Gap of an XYZ ferromagnet at its factorizing field on the rectangular lattice

Spins ½ sit on the rectangular lattice (each site has 2 horizontal bonds and 2 vertical bonds). H sums a term h over the bonds: P + Q on horizontal bonds and (1/2)P + (1/2)Q on vertical bonds, where P projects on 3|↑↑⟩ − 5|↓↓⟩ and Q on the singlet. Bound the least nonzero level Δ in the limit of large tori.

All bounds are rounded outwards (lower ones down, upper ones up). The percentage width comes from the printed bounds.

In Pauli matrices, h = 1/2 − (8/17)XX′ − (1/34)YY′ − (2/17)(Z + Z′) on horizontal bonds and h = 1/4 − (4/17)XX′ − (1/68)YY′ − (1/17)(Z + Z′) on vertical bonds. The two uniform products of |↑⟩ ± (√15/5)|↓⟩ have zero energy, and overlap by 1/4 per site. This H also governs the second moments of a random circuit of Haar gates on sites of dimension 4.

Upper bounds. Call one ground state's spin 0 and the orthogonal spin 1. Then h on horizontal bonds gives 01 the energy 16/17 and 11 the energy 2/17, with amplitude −1/17 for 01 ↔ 10 and −√15/17 for 01 ↔ 11; h on vertical bonds gives 01 the energy 8/17 and 11 the energy 1/17, with amplitude −1/34 for 01 ↔ 10 and −√15/34 for 01 ↔ 11. Waves of a few flips become orthogonal to both ground states on large tori. One flip spread evenly over all sites costs 2 × 15/17 + 2 × 15/34 = 45/17. The normalized uniform waves of one flip, two on horizontal bonds and two on vertical bonds have the matrix [[45/17,−2√15/17,−√15/17], [−2√15/17,66/17,0], [−√15/17,0,81/17]], whose lowest level gives Δ ≤ 2.48. Bloch waves of all configurations within 1, 2 moves of one flip (3, 13 per cell, 0.02 s) give 2.48, 2.47, and 87.4% of the best one's weight is on single flips. Allowing up to 5 moves gains nothing in the first 3 digits.

Lower bounds come from H² ≥ γH. In H², products of disjoint bonds are ≥ 0, and adjacent ones obey {h,h′} ≥ −c(h + h′), with c set by the worse parity sector of three spins:
horizontal then horizontal, on ↑↑↑, ↓↓↑, ↓↑↓, ↑↓↓: h + h′ = [[18,−15,0,−15], [−15,42,−17,0], [0,−17,34,−17], [−15,0,−17,42]]/34, {h,h′} = [[81,−195,255,−195], [−195,425,−357,257], [255,−357,289,−357], [−195,257,−357,425]]/578, c = 4/17
horizontal then vertical, on ↑↑↑, ↓↓↑, ↓↑↓, ↑↓↓: h + h′ = [[27,−30,0,−15], [−30,67,−17,0], [0,−17,51,−34], [−15,0,−34,59]]/68, {h,h′} = [[81,−195,255,−195], [−195,425,−357,257], [255,−357,289,−357], [−195,257,−357,425]]/1156, c = 2√2/17 ≤ 0.167
vertical then vertical, on ↑↑↑, ↓↓↑, ↓↑↓, ↑↓↓: h + h′ = [[18,−15,0,−15], [−15,42,−17,0], [0,−17,34,−17], [−15,0,−17,42]]/68, {h,h′} = [[81,−195,255,−195], [−195,425,−357,257], [255,−357,289,−357], [−195,257,−357,425]]/2312, c = 2/17
Also h² = h on horizontal bonds and h² = (1/2)h on vertical bonds. So the weakest bonds, the vertical ones, are left with γ = 1/2 − 4 × 0.167 − 2 × 2/17 ≈ −0.40, which proves nothing.

Knabe's argument squares the star of bonds at each site, which counts each adjacent pair once and each h² twice. The star of 4 has gap ≥ 0.455. Then the weakest bonds, the horizontal ones, are left with γ = 0.455 + 0.455 − 1 ≈ −0.090, which proves nothing.
The squares of bonds have gap (51 − √545)/34 ≥ 0.813. Square each instead, correct the count of h², and pay c for the adjacent pairs left over. Then the weakest bonds, the horizontal ones, are left with γ = 2 × 0.813 − 1 − 2 × 4/17, and Δ ≥ 0.155.

A semidefinite program instead splits H² − γH, sharing out its nearby products and each P and Q among clusters so that every cluster's operator is ≥ 0:
clusters added | shapes so far | unknown weights | Δ ≥ | seconds
three connected sites | 3 | 8 | fails (≈ −0.28) | 0.02
a site with its neighbours and all their mutual bonds | 4 | 15 | 0.398 | 0.05
loops of 4 sites | 5 | 22 | 0.979 | 0.06
all connected sets of 4 | 13 | 76 | 0.990 | 0.1
all connected sets of 5 | 33 | 324 | 1.16 | 0.8
two loops with a common bond, up to 7 sites | 35 | 352 | 1.75 | 0.6
Without the products of disjoint bonds, the last row would give 0.398.

So 1.75 ≤ Δ ≤ 2.47, a width of 29% of the upper bound.